Free energy of a mixed-spin Heisenberg cluster on an open chain of 6

Quantum spins a, c, e of size 5/2 and b, d, f of size 1/2 have H = ΣJ S·S′ = a·b + b·c + c·d + d·e + e·f. With ħ and Boltzmann's constant 1, bound F = −T ln Z at T = 3.

Bounds are rounded outwards (lower ones down, upper ones up), and the gaps between them come from the printed numbers.

There are 6³ × 2³ = 1728 states. With X = S(S + 1) = 35/4 and 3/4, the means mₙ of Hⁿ over them are m₁ = 0, m₂ = ΣJ²XX′/3 = (5×(3/4)×(35/4))/3 = 175/16 and, with no triangles, m₃ = −ΣJ³XX′/6 = −(5×(3/4)×(35/4))/6 = −175/32. Exact integer traces give the next ones as 219695/768, −333725/768, 124080985/12288, −688725695/24576.

Adding angular momenta, b·(a + c) ≥ −3, d·(c + e) ≥ −3 and e·f ≥ −7/4, so H ≥ −31/4. Parallel spins give the ceiling 25/4.

Z/1728 is the mean over the spectrum of φ(x) = exp(−(1/3)x), whose derivatives alternate in sign. A Gauss, Radau or Lobatto rule replaces the spectrum by a few weighted nodes with the same first K moments. It fixes none, one or both of those two ends as nodes, and the others are the roots of an orthogonal polynomial. By Hermite's remainder it overestimates Z if it has a node at −31/4, and otherwise underestimates it.
K = 2: Radau gives (175/1136) φ(−31/4) + (961/1136) φ(175/124) ≈ 2.040 + 0.528, so F ≥ −25.194.
   Radau gives (25/32) φ(−7/4) + (7/32) φ(25/4) ≈ 1.4000 + 0.0272, so F ≤ −23.431.
K = 3: Lobatto gives (125/1432) φ(−31/4) + 0.7686 φ(−7/24) + (181/1256) φ(25/4) ≈ 1.156 + 0.847 + 0.018, so F ≥ −24.475.
   Gauss, from the roots of 16x² + 8x − 175, gives 0.4623 φ((−1 − 4√11)/4) + 0.5377 φ((−1 + 4√11)/4) ≈ 1.5179 + 0.1935, so F ≤ −23.976.
K = 4: Radau, from the roots of 43440x² − 89632x − 317975, gives 0.052633 φ(−31/4) + 0.57202 φ(−1.864) + 0.37535 φ(3.927) ≈ 0.697 + 1.065 + 0.101, so F ≥ −24.231.
   Radau, from the roots of 1200x² + 4192x − 6839, gives 0.2856 φ(−4.705) + 0.6195 φ(1.211) + 0.09490 φ(25/4) ≈ 1.370 + 0.414 + 0.012, so F ≤ −24.120.
K = 5: Lobatto, from the roots of x² + 0.7476x − 6.500, gives 0.0374214 φ(−31/4) + 0.4111 φ(−2.951) + 0.4803 φ(2.203) + 0.07117 φ(25/4) ≈ 0.496 + 1.099 + 0.230 + 0.009, so F ≥ −24.184.
   Gauss, from the roots of x³ + 1.4154x² − 25.446x − 10.012, gives 0.1711 φ(−5.624) + 0.5713 φ(−0.3874) + 0.2576 φ(4.596) ≈ 1.115 + 0.650 + 0.056, so F ≤ −24.162.
K = 6: Radau, from the roots of x³ − 1.814334x² − 18.78247x + 13.62915, gives 0.02814 φ(−31/4) + 0.278177 φ(−3.89916) + 0.5040 φ(0.6967) + 0.1897 φ(5.017) ≈ 0.3726 + 1.0204 + 0.3996 + 0.0356, so F ≥ −24.175.
   Radau, from the roots of x³ + 4.7219x² − 13.896x − 28.856, gives 0.1135 φ(−6.211) + 0.4725 φ(−1.536) + 0.3586 φ(3.025) + 0.05536 φ(25/4) ≈ 0.900 + 0.788 + 0.131 + 0.007, so F ≤ −24.170.

Twenty traces took 1 s. Gaps are relative to −T ln 1728 − F, which is 1.81 at the last row's midpoint.
K | F ≥ | F ≤ | gap
6 | −24.1741 | −24.1706 | 0.19%
7 | −24.17271 | −24.17220 | 0.028%
8 | −24.172455 | −24.172390 | 0.0036%
9 | −24.1724239 | −24.1724164 | 0.00041%
10 | −24.17242042 | −24.17241963 | 4.4×10⁻⁵%
For the lower bound at K = 6, the bond-by-bond floor −35/4 gives −24.1754, and the floor −7.70 from a certified diagonalization gives −24.1741.

Lieb's coherent-state bounds put Z/1728 between those of classical spins of lengths S and S + 1. On this tree they are products of sinh(u)/u over bonds, where u is |J|/T times the two lengths. The shorter spins have u = 5/12 (×5) and the longer ones 7/4 (×5), so −29.37 ≤ F ≤ −22.79.

The susceptibility has χT = tr M²e^(−H/T)/Z, with M = ΣSᶻ. The same rules bound that trace, on the spectrum weighted by M², and it is divided by the opposite bound on Z. The mean of M² over all states is ΣX/3 = 19/2, that of M²H is (2/9)ΣJXX′ = 175/24, and higher powers of H give 34195/288, 57085/384, 15450715/4608, 131133275/55296. With K = 12:
T | F ≥ | F ≤ | χT ≥ | χT ≤
12 | −89.917 | −89.916 | 8.947 | 8.948
6 | −45.651 | −45.650 | 8.513 | 8.514
3 | −24.173 | −24.172 | 8.016 | 8.017
3/2 | −14.436 | −14.435 | 8.117 | 8.118
3/4 | −10.468 | −10.465 | 9.48 | 9.54